Bounds on the lowest ²B₃u and ⁴B₁g levels of He₄⁵⁺ (R × 3R/2 rectangle, R = 1.25 bohr)

Three electrons move in the continuum around fixed nuclei: He(1), He(2), He(3) and He(4) go round a rectangle, whose side He(1)–He(2) is R and whose side He(2)–He(3) is 3R/2, where R = 1.25. In atomic units Ĥ = h₁ + h₂ + h₃ + 1/r₁₂ + 1/r₁₃ + 1/r₂₃, with h = −∇²/2 − 2/r_He(1) − 2/r_He(2) − 2/r_He(3) − 2/r_He(4). Energies omit the nuclear repulsion, 2·4/1.25 + 2·4/1.875 + 2·4/2.253 ≈ 14.217. The point group is D2h, with He(1) at (−0.94, −0.63, 0), He(2) at (−0.94, 0.63, 0), He(3) at (0.94, 0.63, 0) and He(4) at (0.94, −0.63, 0). In each of the sectors ²B₃u (transforming like x) and ⁴B₁g (transforming like xy), the levels are E₀ ≤ E₁ ≤ …, with each multiplet counted once. Enclose E₀.

Bounds are rounded outwards (lower ones and ρ down, upper ones up). Percentage gaps come from the printed numbers.

The simplest bound unites the centres. With the hydrogen-like g_A = −∇²/2 − 8/r_A, h = (1/4)g_He(1) + (1/4)g_He(2) + (1/4)g_He(3) + (1/4)g_He(4), so dropping the repulsion and filling each g's shells gives at least −72 for doublets (1s² 2s) and −48 for quartets (1s 2s 2p). The states of h below −1.88 are counted by the eigenvalues above 1 of its Birman–Schwinger kernel. Expanding that in 1540 Sturmians, with a bound on the rest, shows that eigenvalue number 21 is at most 0.965, so there are only 20: 5×ag + 4×b₃u + 3×b₂u + 2×b₁g + 3×b₁u + b₂g + b₃g + au. Gaussian orbitals |i⟩ approximate those, and 2×ag + b₂g + b₃g + 2×b₃u + b₂u more allow for correlation. Bounds on their residuals prove h ≥ Σ eᵢ|i⟩⟨i| − 1.88(1 − P), where P projects on all 27. These are the main ones used below, with their radius about the centre of charge and their e:

orbital | √⟨r²⟩ | e
1ag | 1.13 | −6.239
1b₃u | 1.27 | −5.721
1b₂u | 1.32 | −4.925
1b₁g | 1.41 | −4.446
1b₁u | 1.5 | −3.707
2ag | 1.5 | −3.536
2b₂u | 2.2 | −2.519
3b₂u | 2.3 | −2.322

Without repulsion a configuration has its bare energy, the sum of its e. Bazley's projection restores part of the repulsion: by Cauchy–Schwarz, 1/r₁₂ is at least the operator that is (Q r₁₂ Q)⁻¹ on a set Q of orbital pairs and 0 elsewhere. One use of it is to split Ĥ into pairs, as half the sum of hᵢ + hⱼ + 2/rᵢⱼ. Each term is then above −10.906 (³B₃u) as a triplet and −11.086 (¹Ag) as a singlet. That gives (3/4)(−10.906 − 11.086) ≥ −16.494 for doublets, which have on average 3/2 pairs of each kind, and (3/2)(−10.906) ≥ −16.359 for quartets, whose three pairs are all triplets. With the three projected repulsions kept together, a state with an electron outside P is only known to lie above the other two electrons' bound plus that electron's −1.88. That is a ceiling on the bounds, at −11.722 − 1.88 = −13.602 for doublets and −11.426 − 1.88 = −13.306 for quartets. With all pairs in Q, the sectors with the lowest bounds are:

sector | lowest configuration | bare | configurations | E₀ ≥
²B₃u | (1ag)² 1b₃u | −6.239 − 6.239 − 5.721 = −18.199 | 904 | −16.092
²Ag | 1ag (1b₃u)² | −6.239 − 5.721 − 5.721 = −17.681 | 914 | −15.620
²B₂u | (1ag)² 1b₂u | −6.239 − 6.239 − 4.925 = −17.403 | 844 | −15.372
²B₁g | (1ag)² 1b₁g | −6.239 − 6.239 − 4.446 = −16.924 | 834 | −15.045
²B₁u | (1ag)² 1b₁u | −6.239 − 6.239 − 3.707 = −16.185 | 794 | −14.241
⁴B₁g | 1ag 1b₃u 1b₂u | −6.239 − 5.721 − 4.925 = −16.885 | 391 | −15.143
⁴B₂u | 1ag 1b₃u 1b₁g | −6.239 − 5.721 − 4.446 = −16.406 | 370 | −14.682
⁴B₂g | 1ag 1b₃u 1b₁u | −6.239 − 5.721 − 3.707 = −15.667 | 366 | −13.973
⁴B₃u | 1ag 1b₂u 1b₁g | −6.239 − 4.925 − 4.446 = −15.610 | 374 | −13.919
⁴Ag | 1b₃u 1b₂u 1b₁g | −5.721 − 4.925 − 4.446 = −15.092 | 366 | −13.424

The next bare energies in ²B₃u are 1ag 1b₂u 1b₁g at −15.610, 1b₃u (1b₂u)² at −15.571 and 1ag 1b₃u 2ag at −15.496. The next bare energies in ⁴B₁g are 1ag 1b₃u 2b₂u at −14.479, 1ag 1b₃u 3b₂u at −14.282 and 1ag 1b₁g 2ag at −14.221. With Q limited to pairs of the lowest orbitals (23 s in all), the ceiling and the first two levels' bounds are:

orbitals | ²B₃u ceiling | E₀ ≥ | E₁ ≥ | ⁴B₁g ceiling | E₀ ≥ | E₁ ≥
2 | −13.655 | −16.251 | −15.612 | −13.339 | −16.385 | −14.223
3 | −13.643 | −16.236 | −15.067 | −13.339 | −15.266 | −14.223
4 | −13.639 | −16.209 | −14.994 | −13.337 | −15.233 | −13.977
6 | −13.626 | −16.171 | −14.453 | −13.319 | −15.208 | −13.959
9 | −13.616 | −16.152 | −14.411 | −13.317 | −15.189 | −13.957
13 | −13.614 | −16.135 | −13.947 | −13.313 | −15.173 | ceiling
20 | −13.610 | −16.124 | −13.850 | −13.310 | −15.165 | ceiling
23 | −13.605 | −16.111 | −13.838 | −13.309 | −15.155 | ceiling
27 | −13.602 | −16.092 | −13.817 | −13.306 | −15.143 | ceiling

For a normalized ψ of K symmetrized correlated Gaussians, λ = ⟨Ĥ⟩ is an upper bound and r = (Ĥ − λ)ψ is the residual. If λ < ρ ≤ E₁, then (Ĥ − E₀)(Ĥ − ρ) ≥ 0, which gives Temple's E₀ ≥ λ − ‖r‖²/(ρ − λ). Even with half its kinetic energy, h is certified to stay above −8.9. So with T the electrons' kinetic energy and any s > 0, Ĥ + c ≥ (T + s)/2 for c = 26.7 + s/2. Dividing the product by Ĥ + c discounts the residual's short wavelengths, and gives the weighted bound E₀ ≥ λ − μ(ρ + c)/(ρ − λ) for a certified μ ≥ 2⟨r|(T + s)⁻¹|r⟩. Both norms are rounded up far enough to cover the rounding of λ.

²B₃u has ρ = −13.817, s = 5 and c = 29.2:

K | λ | ‖r‖² | μ | Temple's bound | weighted bound | seconds
2 | −15.668 | 12.1 | 0.397 | −22.21 | −18.968 | 0.1
4 | −15.857 | 11.1 | 0.228 | −21.30 | −17.577 | 0.2
8 | −15.941 | 7.52 | 0.113 | −19.49 | −16.760 | 0.6
16 | −15.987 | 4.81 | 0.0396 | −18.21 | −16.268 | 2.0
32 | −16.001 | 3.88 | 0.0164 | −17.78 | −16.117 | 7.0
64 | −16.0078 | 2.10 | 0.00437 | −16.967 | −16.0385 | 30
128 | −16.00936 | 1.03 | 0.00121 | −16.480 | −16.01786 | 100

In the last row ρ − λ = 2.19236, so the weighted bound subtracts 0.00121·15.383/2.19236 ≤ 0.00850.

⁴B₁g has ρ = −13.306, s = 5 and c = 29.2:

K | λ | ‖r‖² | μ | Temple's bound | weighted bound | seconds
2 | −14.759 | 15.4 | 0.509 | −25.4 | −20.327 | 0.2
4 | −14.964 | 11.3 | 0.207 | −21.78 | −16.949 | 0.4
8 | −15.052 | 8.54 | 0.0897 | −19.95 | −15.869 | 1.0
16 | −15.088 | 5.51 | 0.0334 | −18.19 | −15.386 | 2.8
32 | −15.1018 | 3.64 | 0.0104 | −17.13 | −15.1939 | 9.5
64 | −15.1057 | 1.92 | 0.00264 | −16.18 | −15.1291 | 33
128 | −15.10667 | 0.964 | 0.000663 | −15.643 | −15.11253 | 110

In the last row ρ − λ = 1.80067, so the weighted bound subtracts 0.000663·15.894/1.80067 ≤ 0.00586.

Here are the lower bounds together. In brackets is each one's gap to the best upper bound, relative to the ionization energy (the ion's ground energy, from a separate trial function, less this level's upper bound: −11.698 + 16.009 = 4.311 for ²B₃u) and the mean electron repulsion (1.727 for ⁴B₁g).

method | ²B₃u | ⁴B₁g
united centres | −72 (1299%) | −48 (1905%)
bare | −18.199 (51%) | −16.885 (103%)
pairs | −16.494 (11%) | −16.359 (73%)
Bazley, 27 orbitals | −16.092 (1.9%) | −15.143 (2.1%)
Temple | −16.480 (11%) | −15.643 (31%)
weighted | −16.01786 (0.20%) | −15.11253 (0.34%)
E₀ ∈ | [−16.01786, −16.00936] | [−15.11253, −15.10667]

⁴B₁g − ²B₃u is in [0.89683, 0.91119], and the first row whose bound on ⁴B₁g proves that order is "Bazley, 27 orbitals". Adding at least 14.216 for the centres puts ²B₃u above −1.802, at least 4.198 above separated ground-state He⁺ + He⁺ + He⁺ + He²⁺ (−2 − 2 − 2 = −6). Adding at least 14.216 for the centres puts ⁴B₁g above −0.897, at least 5.103 above separated ground-state He⁺ + He⁺ + He⁺ + He²⁺. The lowest doublet is ²B₃u, as the same methods give ²Ag ≥ −15.620, ²B₂u ≥ −15.372, ²B₁g ≥ −15.045 and at least −14.241 in every other sector. The lowest quartet is ⁴B₁g, as the same methods give ⁴B₂u ≥ −14.682, ⁴B₂g ≥ −13.973, ⁴B₃u ≥ −13.919 and at least −13.424 in every other sector. The last trial functions have these means, which are not bounds (Σ runs over the electrons or their pairs, and equivalent centres are averaged):

state | kinetic energy | r₁₂ | Σ1/rᵢⱼ | Σ1/r_He(1)
²B₃u | 5.765 | 1.79 | 2.066 | 2.980
⁴B₁g | 6.896 | 1.95 | 1.727 | 2.966